Bottom of the lowest band, from local energies, in a hexagonal lattice with space group P6₃22

A particle in the infinite continuum has H = −∇² + V, where

V = 1.5 C₁ − 1.5 C₂
C₁ = [sin x − sin y − sin(x − y)] sin z
C₂ = [sin(2x − y) − sin(x − 2y) − sin(x + y)] cos z

The coordinates are the phases bᵢ·r of the cell's reciprocal basis, so ∇² = ∂x² + ∂x∂y + ∂y² + 1.5∂z², with energies in units of ħ²b₁²/2m. Reciprocal vectors G = (h, j, l) have integer entries, and |G|² = h² + hj + j² + 1.5l². Bound the least energy E₀, which is measured from V's mean.

Bounds are rounded outwards (lower ones down, upper ones up). Percentages come from the printed numbers.

Term by term V ≥ −(1.5×3 + 1.5×3) = −9, and subdividing the cell proves V ≥ v = −3.9. To improve on E₀ ≥ −3.9, write H = (∇ + ∇S)†·(∇ + ∇S) + ε, with S real and periodic. Here ε = V + ∇²S − |∇S|² is the local energy of exp(−S). The first term is nonnegative and annihilates exp(−S), so min ε ≤ E₀ ≤ max ε (Barta).

Build S from C₁ and C₂. Each symmetrized wave C below has −∇²C = tC, so its coefficient in ∇Cᵢ·∇Cⱼ is that in CᵢCⱼ times (tᵢ + tⱼ − t)/2.

wave | t | size at most
C₁ | 2.5 | 3
C₂ | 4.5 | 3
C₃ = cos x + cos y + cos(x − y) | 1 | 3
C₄ = cos(2x − y) + cos(x − 2y) + cos(x + y) | 3 | 3
C₅ = cos 2x + cos 2y + cos(2x − 2y) | 4 | 3
C₆ = cos 2z | 6 | 1
C₇ = [cos x + cos y + cos(x − y)] cos 2z | 7 | 3
C₈ = cos 3x + cos 3y + cos(3x − 3y) | 9 | 3
C₉ = [cos(2x − y) + cos(x − 2y) + cos(x + y)] cos 2z | 9 | 3
C₁₀ = [cos 2x + cos 2y + cos(2x − 2y)] cos 2z | 10 | 3
C₁₁ = cos(4x − 2y) + cos(2x − 4y) + cos(2x + 2y) | 12 | 3
C₁₂ = [cos(3x − 2y) − cos(3x − y) − cos(2x − 3y) + cos(2x + y) + cos(x − 3y) − cos(x + 2y)] sin 2z | 13 | 6
C₁₃ = [cos 3x + cos 3y + cos(3x − 3y)] cos 2z | 15 | 3
C₁₄ = [cos(4x − 2y) + cos(2x − 4y) + cos(2x + 2y)] cos 2z | 18 | 3

C₁² = 3/4 − (1/2) C₃ + (1/2) C₄ − (1/4) C₅ − (3/4) C₆ + (1/2) C₇ − (1/2) C₉ + (1/4) C₁₀, so |∇C₁|² = 15/8 − C₃ + (1/2) C₄ − (1/8) C₅ + (3/8) C₆ − (1/2) C₇ + C₉ − (5/8) C₁₀
C₁C₂ = (1/4) C₁₂, so ∇C₁·∇C₂ = −(3/4) C₁₂
C₂² = 3/4 − (1/2) C₄ + (3/4) C₆ + (1/2) C₈ − (1/2) C₉ − (1/4) C₁₁ + (1/2) C₁₃ − (1/4) C₁₄, so |∇C₂|² = 27/8 − (3/2) C₄ + (9/8) C₆ + (3/8) C₁₁ − (3/2) C₁₃ + (9/8) C₁₄

For S = s₁C₁ + s₂C₂, ε has mean −1.875 s₁² − 3.375 s₂², and its terms include C₁ times 1.5 − 2.5 s₁ and C₂ times −1.5 − 4.5 s₂.

The coefficients 0.6 and −1/3 would make ∇²S cancel V. Tuned for a term-by-term estimate, S = 0.22 C₁ − 0.32 C₂ gives
ε = −0.43635 + 0.95 C₁ − 0.06 C₂ + 0.0484 C₃ + 0.1294 C₄ + 0.00605 C₅ − 0.13335 C₆ + 0.0242 C₇ − 0.0484 C₉ + 0.03025 C₁₀ − 0.0384 C₁₁ − 0.1056 C₁₂ + 0.1536 C₁₃ − 0.1152 C₁₄.
The waves add up to at most 5.579 in size, so E₀ ≥ −6.02, which is no better than v.

Tuned for the true minimum, S = 0.35 C₁ − 0.22 C₂ gives
ε = −0.3930375 + 0.625 C₁ − 0.51 C₂ + 0.1225 C₃ + 0.01135 C₄ + 0.0153125 C₅ − 0.1003875 C₆ + 0.06125 C₇ − 0.1225 C₉ + 0.0765625 C₁₀ − 0.01815 C₁₁ − 0.1155 C₁₂ + 0.0726 C₁₃ − 0.05445 C₁₄.
Subdivision proves −1.78 ≤ ε ≤ 1.7 everywhere.

Since min ε is concave in S, it can be maximized numerically, and then proved by subdivision. The listed waves join S in order of their terms' sizes in the last ε above. The shortfall is measured from the upper end of −1.0068 ≤ E₀ ≤ −1.0067, which Ritz's method and a Schur complement give in 569 fully symmetric functions (the ground state is positive, so it has that symmetry).

waves in S | rounded coefficients of C₁, C₂ | E₀ ≥ | relative shortfall | time
C₁ and C₂ | 0.35, −0.21 | −1.772 | 76% | 0.1 s
+ C₃, C₁₂ | 0.35, −0.27 | −1.484 | 47% | 1.2 s
+ C₉, C₁₀, C₁₃ | 0.43, −0.27 | −1.280 | 27% | 0.5 s
+ C₄, C₅, C₆, C₇, C₈, C₁₁, C₁₄ | 0.47, −0.25 | −1.173 | 17% | 0.8 s
+ 14 more from the previous row's ε | 0.51, −0.28 | −1.074 | 6.7% | 1.2 s

Add one wave to C₁ and C₂ and optimize again, for six of the twelve others. C₃ with a rounded coefficient of 0.18 gives E₀ ≥ −1.509 (removing 34% of the shortfall), C₇ with 0.038 gives −1.507 (35%), C₉ with −0.019 gives −1.515 (34%), C₁₀ with 0.019 gives −1.605 (22%) and C₁₃ with −0.0087 gives −1.608 (21%). C₁₂ removes little or nothing.

Second-order perturbation theory gives −1.5²×(3/4)/2.5 − 1.5²×(3/4)/4.5 ≈ −1.050, which is provably too low, by about 4.3% of |E₀|.